Sum-rule bounds on the polarizability of NCl₂⁺

NCl₂⁺ lies in the yz plane, with z pointing from N along the bisector of its two equal bonds. It has N–Cl = 1.63 Å and ∠ClNCl = 118°. Ĥ is the Coulomb Hamiltonian of 8 electrons (32 more are frozen) in 8 orbitals: 2b₁² 7b₂² 2a₂² 9a₁² of Hartree–Fock (RHF) in aug-cc-pVDZ, and the 4 virtual combinations spanning their coupled response to an electric field along z. Its rounded integrals define a finite-basis problem, not the continuum one. Energies are in Eh, with totals counted from E(RHF) = −972.967 Eh. The Fock levels are 2b₁ −0.868 (69% on Cl), 7b₂ −0.754 (100% on Cl), 2a₂ −0.746 (100% on Cl), 9a₁ −0.729 (72% on Cl), v₁ −0.209, v₂ 0.145, v₃ 0.162 and v₄ 0.220. Percentages are uncertified weights of orbitals on sets of like atoms and, below, of vectors in excitations i → a of the RHF determinant (only the largest are listed).

ψ is the lowest of 468 ¹A₁ states (in C₂v). An excited state n, at ω above it, has strength s = |⟨n|Z|ψ⟩|², where Z sums the electrons' coordinates. Bound α_zz = 2Σs/ω in atomic units, from the sums m_k = Σsωᵏ, which are expectation values in ψ, and a sharp floor under ω. Bounds are rounded outwards. Widths are taken from the printed bounds; other table entries, intermediate steps and diagnostics use unrounded values.

Z takes ψ into 467 excited ¹A₁ states, as 32% 9a₁ → v₂, 26% 7b₂ → v₃ and 21% 2b₁ → v₁. The lowest (82% 2b₁ → v₁) has ω ≥ Δ = 0.430. Both ψ and Δ come from an untimed diagonalization, and are then verified. The sums are m₀ = 6.21597, m₁ = 4.20139, m₂ = 2.90743 and m₃ = 2.05245. Putting every ω at Δ gives Unsöld's α_zz ≤ 2m₀/Δ = 12.432/0.430 ≈ 29.0. The mean is a₁ = m₁/m₀ = 0.67590, so by convexity α_zz ≥ 12.432/0.67590 ≈ 18.39. With the variance b₁² = m₂/m₀ − a₁² ≈ 0.01089, the worst case is a 2×2 matrix with elements a₁, b₁ and a* that has one level at Δ. That needs a* = 0.430 + 0.01089/(0.67590 − 0.430) ≈ 0.4743, so α_zz ≤ 12.432/(0.67590 − 0.01089/0.4743) ≈ 19.1. From m₃ the true element is a₂ ≈ 0.6138, and 12.432/(0.67590 − 0.01089/0.6138) > 18.888 is a lower bound again. In general the sums through m_2k fix k Lanczos steps, and α_zz = 2m₀/(a₁ − b₁²/(a₂ − b₂²/…)). As the derivatives of 1/ω alternate in sign, this is too low when cut off after a_k (Gauss), and too high when closed by the a* that puts a pole at Δ (Radau):
k | a_k | b_k | a* | α_zz ≥ | ≤ | width/middle
1 | 0.6759 | 0.1044 | 0.4743 | 18.39 | 19.04 | 3.5%
2 | 0.6138 | 0.2555 | 0.8978 | 18.888 | 18.958 | 0.37%
3 | 1.246 | 0.5067 | 1.166 | 18.936 | 18.948 | 0.063%
4 | 1.644 | 0.6606 | 1.344 | 18.9441 | 18.9464 | 0.012%

The 4 steps take 0.9 ms. At k = 2, Gauss puts the rounded strengths 2.222 at 0.536 and 3.994 at 0.754, and Radau 0.757 at 0.430, 5.332 at 0.702 and 0.127 at 1.056. The uncertified spectrum's main lines are 0.637 at 0.430 (82% 2b₁ → v₁), 1.84 at 0.643 (66% 9a₁ → v₂) and 2.75 at 0.754 (73% 2a₂ → v₄). Radau's pole at Δ gives 19% of its bound, and the real level 16% of α_zz. The upper side has 17% of the unrounded slack. The oscillator strengths sum to 2m₁ = 8.40, against 8 active electrons, and Kirkwood's continuum formula 4m₀²/8 = 19.32 is no lower bound here: it exceeds the upper one.

For comparison, coupled Hartree–Fock with all electrons and all of aug-cc-pVDZ gives α_zz = 24.6 (uncertified). At a frequency ν < 0.430, 2/ω becomes 1/(ω − ν) + 1/(ω + ν). At k = 4, the ν² coefficient of α_zz lies in [49.50, 49.68], and α_zz(ν) in:
ν | k = 1 | k = 2 | k = 4
0.13 | [19.09, 19.98] | [19.73, 19.86] | [19.8287, 19.8350]
0.26 | [21.5, 23.8] | [22.87, 23.43] | [23.272, 23.330]
0.39 | [27.5, 45.6] | [32.0, 42.2] | [37.3, 40.7]

Changing ∠ClNCl from 118°, with new orbitals:
∠ClNCl | Δ | m₀ | a₁ | b₁ | α_zz at k = 1 | at k = 4
90° | 0.366 | 6.451 | 0.6855 | 0.127 | [18.8, 20.0] | [19.8299, 19.8348]
160° | 0.552 | 5.788 | 0.6902 | 0.0797 | [16.77, 17.04] | [17.0135, 17.0139]

So α_zz falls at each step from 90° to 160°.